Bounds on ground-state correlations in the Hubbard model of poly(vinylidene oxide)

An infinite chain of C2H2O units is modelled by one π orbital on each of the sites A, B (carbon); C (two-coordinate oxygen). Each cell's bonds, with the far end's cell offset in brackets, are of two types:
  α: A–B, with t = 2.6
  β: A–C, C–A(1), with t = 1.8
Coordination numbers are 3 for A, 1 for B, and 2 for C.

  H = −Σ_bonds t T_ij + Σ_sites [(U/2) q_i² + ε q_i],

with T_ij = Σ_σ (c†_iσ c_jσ + h.c.) and q_i = n_i − Z_i. Here U = 4; ε = 0, Z = 1 on A and B; ε = −2, Z = 2 on C. Energies are in eV. There are n = 4/3 electrons per site, or 4 per cell, and e is the ground-state energy per site. What can be proved about ⟨q(C0)⟩ and ⟨q(C0)²⟩ and about other local means, in any ground state averaged over the translations and point symmetries of H? Sites are named by position, so B1 is site B of cell 1.

Bounds and proved ranges are rounded outwards (lower ends down, upper ends up). Percentages come from the printed numbers.

Averaging also over spin rotations changes none of the means bounded here. The state's expectation values (moments) have the given density, and obey four more kinds of constraint. Minimizing and maximizing a mean over all symmetric moments that do so is a semidefinite program, whose dual certifies the range.

Positivity: ⟨O†O⟩ ≥ 0 for every O on one bond, and for all linear combinations of the following. Operators are taken from windows: those of radius 0 to 4, counted in bonds, around the site B0 hold 1, 2, 4, 6 and 10 sites. The largest supplies c_i; b_i. That of radius 2 supplies S_i; {n_i, n_i²}; c_i c_i; c†_i c_j; c_i c_j; ñ_i c_j; S_i c_j; c†_i c_j c_j; S_i S_j; c†_i c_j c_k; S_i c_l. Here a pair i, j is a bond; a triple i, j, k is any three connected sites; l is two bonds from i; ñ_i = n_i − 1; b_iσ = (2n_i,−σ − 1)c_iσ; S is the spin. Adjoints and all spin components are included. Positivity is also imposed for all O on the sites A0 B0 C0, A0 C0 A1 and C0 A1 C1. These involve 535 moments and give e ≥ −1.485336.

Energy: a ground state lies below every trial state. Uncorrelated sites, filled at random so as to minimize just the on-site terms, have energy 0. A Hartree–Fock state with no appreciable local spins and about equal densities on equivalent sites gives e ≤ −1.380691. Matrix-product states of bond dimension 16 and 40 give e ≤ −1.484608 and −1.484683. So the moments' energy is held below −1.484683.

Stationarity: ⟨[H, O]⟩ = 0 for every number-conserving O. A search among O of low degree gave 43 independent equations with no new moments, raising the bound to −1.485201. Of six simple examples, the three most violated without stationarity follow. We write P_ij = c†_i↑ c†_i↓ c_j↓ c_j↑ + h.c., X_ij = Σ_σ (c†_iσ c_jσ + h.c.)(n_i,−σ − ½), Y_ij = Σ_σ (c†_iσ c_jσ + h.c.)(n_i,−σ − n_j,−σ)², S_ij = ½ c†_i σ c_j + h.c. (σ being the Pauli matrices) and R_kij = c†_k↑ c†_k↓ (c_i↓ c_j↑ + c_j↓ c_i↑) + h.c.
O = Σ_σ c†_iσ c_jσ − h.c., with i = C1, j = A1, gives after merging equivalent terms
  3.6 − 3.6⟨q(A1)⟩ + 3.6⟨q(C1)⟩ − 6⟨T(A1,C1)⟩ − 4⟨X(A1,C1)⟩ + 4⟨X(C1,A1)⟩ + 2.6⟨T(B1,C1)⟩ − 1.8⟨T(A1,A2)⟩ + 1.8⟨T(C0,C1)⟩ = 0.
From the best trial state's unrounded means these terms are about 3.60, 0.03, −0.39, −2.84, −0.17, 0.87, −1.04, 0.13 and −0.19, which cancel to two decimals. Without stationarity, the moments found at the lowest and highest ⟨q(C0)⟩ make it −0.19 and 0.19.
O = Σ_σ (n_i,−σ − ½) c†_iσ c_jσ − h.c., with i = C1, j = A1, gives after merging equivalent terms
  1.8 − 1.8⟨q(A1)⟩ + 7.2⟨q(C1)⟩ + 3.6⟨q(C1)²⟩ − 1.8⟨q(A1) q(C1)⟩ + 7.2⟨S(A1)·S(C1)⟩ + 3.6⟨P(A1,C1)⟩ − 6⟨X(C1,A1)⟩ + 2⟨Y(A1,C1)⟩ + 2.6⟨X(C1,B1)⟩ − 0.9⟨T(A1,A2)⟩ + 1.8⟨X(C0,C1)⟩ − 0.9⟨q(C1) T(A1,A2)⟩ + 3.6⟨S(C1)·S(A1,A2)⟩ + 1.8⟨R(C1,A1,A2)⟩ = 0.
Without stationarity, the moments found at the lowest and highest ⟨q(C0)⟩ make it −0.09 and 0.09.
O = Σ_σ (n_i,−σ − ½) c†_iσ c_jσ − h.c., with i = A1, j = C1, gives after merging equivalent terms
  −1.8 − 1.8⟨q(A1)⟩ + 3.6⟨q(A1)²⟩ − 1.8⟨q(A1) q(C1)⟩ + 7.2⟨S(A1)·S(C1)⟩ + 3.6⟨P(A1,C1)⟩ + 6⟨X(A1,C1)⟩ + 2⟨Y(A1,C1)⟩ + 1.8⟨X(A1,A2)⟩ − 1.3⟨q(A1) T(B1,C1)⟩ + 5.2⟨S(A1)·S(B1,C1)⟩ + 2.6⟨R(A1,B1,C1)⟩ − 0.9⟨q(A1) T(C0,C1)⟩ + 3.6⟨S(A1)·S(C0,C1)⟩ + 1.8⟨R(A1,C0,C1)⟩ = 0.

Stability: the state is a ground state of H − μN for some chemical potential μ, so ⟨O†[H − μN, O]⟩ ≥ 0. This is imposed for linear combinations of one-site operators from the window of radius 2. Since μ is unknown, they have to conserve N. For Hermitian O it is the sum rule ⟨[O, [H, O]]⟩ ≥ 0:
  O = q(C0)² gives 18⟨T(A0,C0)⟩ − 28.8⟨X(C0,A0)⟩ ≥ 0;
  O = q(C0) gives 3.6⟨T(A0,C0)⟩ ≥ 0.

The table has the proved ranges as constraints are added, and then as some are weakened again.
constraints | ⟨q(C0)⟩ | ⟨q(C0)²⟩ | seconds
single bonds and energy | −0.5291 to −0.0199 | 0.0199 to 0.6470 | 0.3
positivity and energy | −0.1190 to −0.0995 | 0.1023 to 0.1233 | 11
+ stationarity | −0.1096 to −0.1080 | 0.1115 to 0.1133 | 9
+ stability | −0.1096 to −0.1080 | 0.1115 to 0.1133 | 9
all four, with the mean-field ceiling −1.380691 | −0.1537 to −0.0983 | 0.1014 to 0.1794 | 8
no energy ceiling | −1.2825 to −0.0365 | 0.0379 to 2.2561 | 7
no energy ceiling and no stability | −1.8662 to −0.0365 | 0.0379 to 3.6144 | 8

With all constraints, the proved ranges are these, beside uncertified values.
mean | bonds apart | proved range | best trial state | mean field
⟨q(C0)⟩ | 0 | −0.1096 to −0.1080 | −0.1084 | −0.1187
⟨q(B0)⟩ | 0 | 0.1171 to 0.1186 | 0.1178 | 0.1448
⟨q(A0)⟩ | 0 | −0.0098 to −0.0084 | −0.0094 | −0.0261
⟨q(C0)²⟩ | 0 | 0.1115 to 0.1133 | 0.1119 | 0.1258
⟨q(A0)²⟩ | 0 | 0.3576 to 0.3586 | 0.3579 | 0.5003
⟨q(B0)²⟩ | 0 | 0.3459 to 0.3478 | 0.3473 | 0.5105
⟨T(A0,B0)⟩ | 1 | 1.7646 to 1.7700 | 1.7690 | 1.8620
⟨T(A0,C0)⟩ | 1 | 0.4729 to 0.4777 | 0.4738 | 0.5032
⟨T(B0,C0)⟩ | 2 | −0.4006 to −0.3955 | −0.3981 | −0.4232
⟨S(A0)·S(B0)⟩ | 1 | −0.4435 to −0.4413 | −0.4430 | −0.3250
⟨S(A0)·S(C0)⟩ | 1 | −0.0208 to −0.0184 | −0.0194 | −0.0237
⟨q(A0) q(C0)⟩ | 1 | −0.0329 to −0.0285 | −0.0299 | −0.0286
⟨q(A0) q(B0)⟩ | 1 | −0.2933 to −0.2917 | −0.2928 | −0.4372
⟨q(B0) q(C0)⟩ | 2 | −0.0341 to −0.0272 | −0.0301 | −0.0396
⟨P(A0,C0)⟩ | 1 | 0.0165 to 0.0188 | 0.0176 | 0.0317
⟨P(A0,B0)⟩ | 1 | 0.2855 to 0.2871 | 0.2867 | 0.4334

The sign of the spin correlation is antiferromagnetic for ⟨S(A0)·S(B0)⟩ and ⟨S(A0)·S(C0)⟩. The ranges prove, for instance, ⟨q(B0)⟩ > ⟨q(C0)⟩, ⟨q(B0)⟩ > ⟨q(A0)⟩, ⟨q(A0)⟩ > ⟨q(C0)⟩ and ⟨q(A0)²⟩ > ⟨q(C0)²⟩. They exclude the mean-field value of 15 of these means. The energy itself is known to 0.035% of the 1.484683 gained over the uncorrelated sites: −1.485201 ≤ e ≤ −1.484683 eV.